Temple and Schur bounds for Cu₅ as an edge-capped square

All 5 sites are Cu²⁺ (s = 1/2). H = Σ J Sᵢ·Sⱼ over 6 bonds (model values, cm⁻¹):
J = 30 on 1–2, 1–4, 2–3
J = 26 on 3–4
J = −10 on 1–5, 2–5
Bound E(S), the lowest energy of total spin S, and find the ground state's spin.

Bounds are rounded outwards (lower ones down, upper ones up), and the terms of Schur's sum are rounded up. Errors and differences come from the printed numbers.

With S(…) summing spins, H is H₀ = 30 S(1,3)·S(2,4) − 10 S(1,2,3,4)·S₅ plus V = −4 S₃·S₄ + 10 S₃·S₅ + 10 S₄·S₅. If S(1,3), S(2,4) and S(1,2,3,4) have spins a, b and c, H₀ has Kambe's levels ε = −15 a(a+1) − 15 b(b+1) + 20 c(c+1) − 5 S(S+1) + 3.75. Piece by piece,
  10 S₅·S(3,4) ≥ −10×(1/2)×(1 + 1) = −10
  −4 S₃·S₄ ≥ −4×(1/2)×(1/2) = −1
So V ≥ −10 − 1 = −11.

By Weyl, a sector's nth level is at least its nth ε − 11; ρ is this bound for n = 2. Its first Kambe state has ⟨H⟩ = η ≥ E, where each bond of V adds J × projection factors × the dot product of the groups it joins. V's squared elements w to other states follow from 6j symbols, and only nonzero ones are listed. Temple gives E ≥ η − Σw/(ρ − η) if η < ρ. The Schur complement gives E ≥ L if L < ρ and Σ w/(ε − 11 − L) ≤ η − L.

S = 1/2, 5 multiplets: (a, b, c) = (1, 1, 0) at ε = −60, (1, 1, 1) at −20, (0, 0, 0) at 0, (0, 1, 1) at 10, …
  η = −60 − 4×(1/2)×(1/2)×(−2) + 0 + 0 = −58, and ρ = −31.
  To (0, 0, 0) at 0: w = 4²×3/16 = 3
  To (0, 1, 1) at 10: w = 10²×1/16 = 6.25
  To (1, 0, 1) at 10: w = 10²×1/16 = 6.25
  Temple: E ≥ −58 − 15.5/27 ≥ −58.575.
  Schur: L = −58.2817 works, as 3/47.2817 + 6.25/57.2817 + 6.25/57.2817 ≤ 0.06345 + 0.10911 + 0.10911 = 0.28167 ≤ 0.2817.

S = 3/2, 4 multiplets: (a, b, c) = (1, 1, 1) at ε = −35, (0, 1, 1) at −5, (1, 0, 1) at −5, (1, 1, 2) at 45.
  η = −35 − 4×(1/2)×(1/2)×(−1) + 10×(1/4)×(1/2) + 10×(1/4)×(1/2) = −31.5, and ρ = −16.
  To (0, 1, 1) at −5: w = (−2×4 + 10)²×1/32 = 0.125
  To (1, 0, 1) at −5: w = (−2×4 + 10)²×1/32 = 0.125
  Temple: E ≥ −31.5 − 0.25/15.5 ≥ −31.517.
  Schur: L = −31.517 works, as 0.125/15.517 + 0.125/15.517 ≤ 0.0081 + 0.0081 = 0.0162 ≤ 0.017.

Diagonalization certifies −58.2758 ≤ E(1/2) ≤ −58.2757. Errors from that upper end, relative to η − E ≈ −58 + 58.2757 = 0.2757, with Schur and Ritz keeping the lowest Kambe states exactly:
  Weyl: ≥ −71 (4615%)
  Temple: ≥ −58.575 (109%)
  1 to 2 states: ≥ −58.2817 (2.2%), ≤ −58 (100%)
  3 states: ≥ −58.296 (7.4%), ≤ −58.051 (82%)
Schur's bound holds at every size, but need not rise with it.

For other spins Weyl gives E(5/2) ≥ 9 from (1, 1, 2). So S = 1/2 is lowest, by between −31.517 + 58.2757 = 26.7587 and −31.5 + 58.2758 = 26.7758 cm⁻¹.